A particle in a floor plan of 13 rectangles

· · · A B C D
· E F G · · ·
· H I J · · ·
K L M · · · ·

The columns are 4, 2, 1, 2, 2, 3 and 1 wide, and the rows, from the top, 1, 1, 3 and 4 high. Bound the lowest eigenvalue λ of the continuum −∇² in the lettered region, with ψ = 0 on its walls. How much does λ rise when one rectangle is removed?

Bounds, including those on each rise, are rounded outwards (lower ones down, upper ones up). Gaps and rises come from the printed bounds.

Enlarging the region lowers λ, so the enclosing 15×9 box gives λ ≥ π²(1/225 + 1/81) ≥ 0.1657. Rounding it into a disc of the same area 56 also lowers it (Faber–Krahn), so λ ≥ 2.4048²π/56 ≥ 0.3244. Along a wall-to-wall chord of length ℓ, the kinetic energy is at least π²/ℓ² per unit probability. Summed over the axis-parallel chords through a point, 1/ℓ² is 1/64 + 1/49 = 113/3136 in L and M; 1/64 + 1/25 = 89/1600 in A, E, F, H and I; 1/25 + 1/25 = 2/25 in G and J; 1/49 + 1/16 = 65/784 in K; 1/64 + 1 = 65/64 in B, C and D. So λ ≥ 113π²/3136 ≥ 0.3556.

The inscribed 7×4 rectangle KLM gives λ ≤ 65π²/784 ≤ 0.8183. A better trial state mixes the normalized ground states of three rectangles, each extended by zero: u₁ on KLM (7×4, level 0.8183), u₂ on EFGHIJ (5×4, level 1.012) and u₃ on EFHILM (3×8, level 1.251). Where they overlap, (∫uᵢuⱼ, ∫∇uᵢ·∇uⱼ) is (0.298, 0.107) for u₁u₃; (0.439, 0.242) for u₂u₃. These are rounded to the safe side, and ψ = 10u₁ + u₂ + 3u₃ has ∫ψ² ≥ 130.514 and ∫|∇ψ|² ≤ 101.973, so λ ≤ 0.7814.

Hersch's method gives each shared edge its own number p, and adds p∫ψ² over that edge to the energy on one side and −p∫ψ² on the other, which changes nothing in total. Each rectangle then separates into intervals with these Robin coefficients at their ends (∞ at walls), and λ is at least the lowest rectangle's level. The table gives each interval's two coefficients and its ground state, with rounded constants and coordinates measured within the rectangle, and adds up the exact levels, each rounded down.

rectangle | x ends: ground state | y ends: ground state | level ≥
A | (∞, 3.03): sin(1.36x) | (−1.37, ∞): sinh(1.09(1−y)) | 1.849 − 1.196 = 0.653
B | (−3.03, 3.03): exp(−3.03x) | (∞, ∞): sin(πy) | −9.181 + 9.869 = 0.688
C | (−3.03, 3.05): sinh(3.03(3−x) + 2.9) | (∞, ∞): sin(πy) | −9.181 + 9.869 = 0.688
D | (−3.05, ∞): sinh(3.04(1−x)) | (∞, ∞): sin(πy) | −9.218 + 9.869 = 0.651
E | (∞, −0.4): sin(0.380x) | (−0.83, ∞): sin(0.702(1−y)) | 0.144 + 0.492 = 0.636
F | (0.4, −0.24): sin(0.246x + 0.55) | (−0.8, ∞): sin(0.759(1−y)) | 0.060 + 0.576 = 0.636
G | (0.24, ∞): sin(0.914(2−x)) | (−0.68, 1.37): sinh(0.444(1−y) + 0.34) | 0.835 − 0.197 = 0.638
H | (∞, 0.05): sin(0.816x) | (−0.28, 0.83): sinh(0.179(3−y) + 0.22) | 0.665 − 0.032 = 0.633
I | (−0.05, 0.46): cos(0.583x + 0.086) | (0.42, 0.8): cos(0.544y − 0.66) | 0.339 + 0.295 = 0.634
J | (−0.46, ∞): sin(0.243(2−x)) | (∞, 0.68): sin(0.766y) | 0.059 + 0.586 = 0.645
K | (∞, −0.22): sin(0.148x) | (∞, ∞): sin(πy/4) | 0.021 + 0.616 = 0.637
L | (0.22, 0.72): cos(0.608x − 0.35) | (∞, 0.28): sin(0.517y) | 0.369 + 0.267 = 0.636
M | (−0.72, ∞): sin(0.891(1−x)) | (∞, −0.42): sinh(0.382y) | 0.794 − 0.147 = 0.647

Hence λ ≥ 0.633, set by H. Subdividing tightens this. Each row below uses the optimal p on its grid for the lower bound, and Rayleigh–Ritz with piecewise biquadratic functions for the upper one. Graded parts grow as 1:3:5:… from both ends.

parts per side | numbers p | functions | lower | upper | gap/upper | time
1 | 15 | 31 | 0.637 | 0.733 | 13% | 7 ms
2 equal | 82 | 165 | 0.672 | 0.722 | 6.9% | 20 ms
4 equal | 372 | 745 | 0.695 | 0.717 | 3.1% | 40 ms
8 equal | 1576 | 3153 | 0.7059 | 0.7150 | 1.3% | 0.1 s
8 graded | 1576 | 3153 | 0.7095 | 0.7142 | 0.66% | 0.1 s
16 graded | 6480 | 12961 | 0.7127 | 0.7141 | 0.20% | 0.7 s

The certificate's 0.633 closes 77% of the gap between the chords' 0.3556 and the upper bound 0.7141.

Removing a rectangle can only raise λ. The same method encloses the new level, here for seven of the rectangles, favouring the well-occupied ones, beside the (uncertified) probability that each held before. Rises are measured from [0.7127, 0.7141].

removed | probability | lower | upper | rise
A, which cuts off BCD | <0.1% | 0.7141 | 0.7164 | at most 0.52%
F | 0.4% | 0.7291 | 0.7312 | 2.1% to 2.6%
H | 11% | 0.8174 | 0.8175 | 14% to 15%
I | 7.7% | 0.7759 | 0.7772 | 8.6% to 9.1%
J | 3.7% | 0.7434 | 0.7449 | 4.1% to 4.6%
K | 34% | 0.8418 | 0.8434 | 17% to 19%
L, which cuts off K | 39% | 0.9606 | 0.9619 | 34% to 35%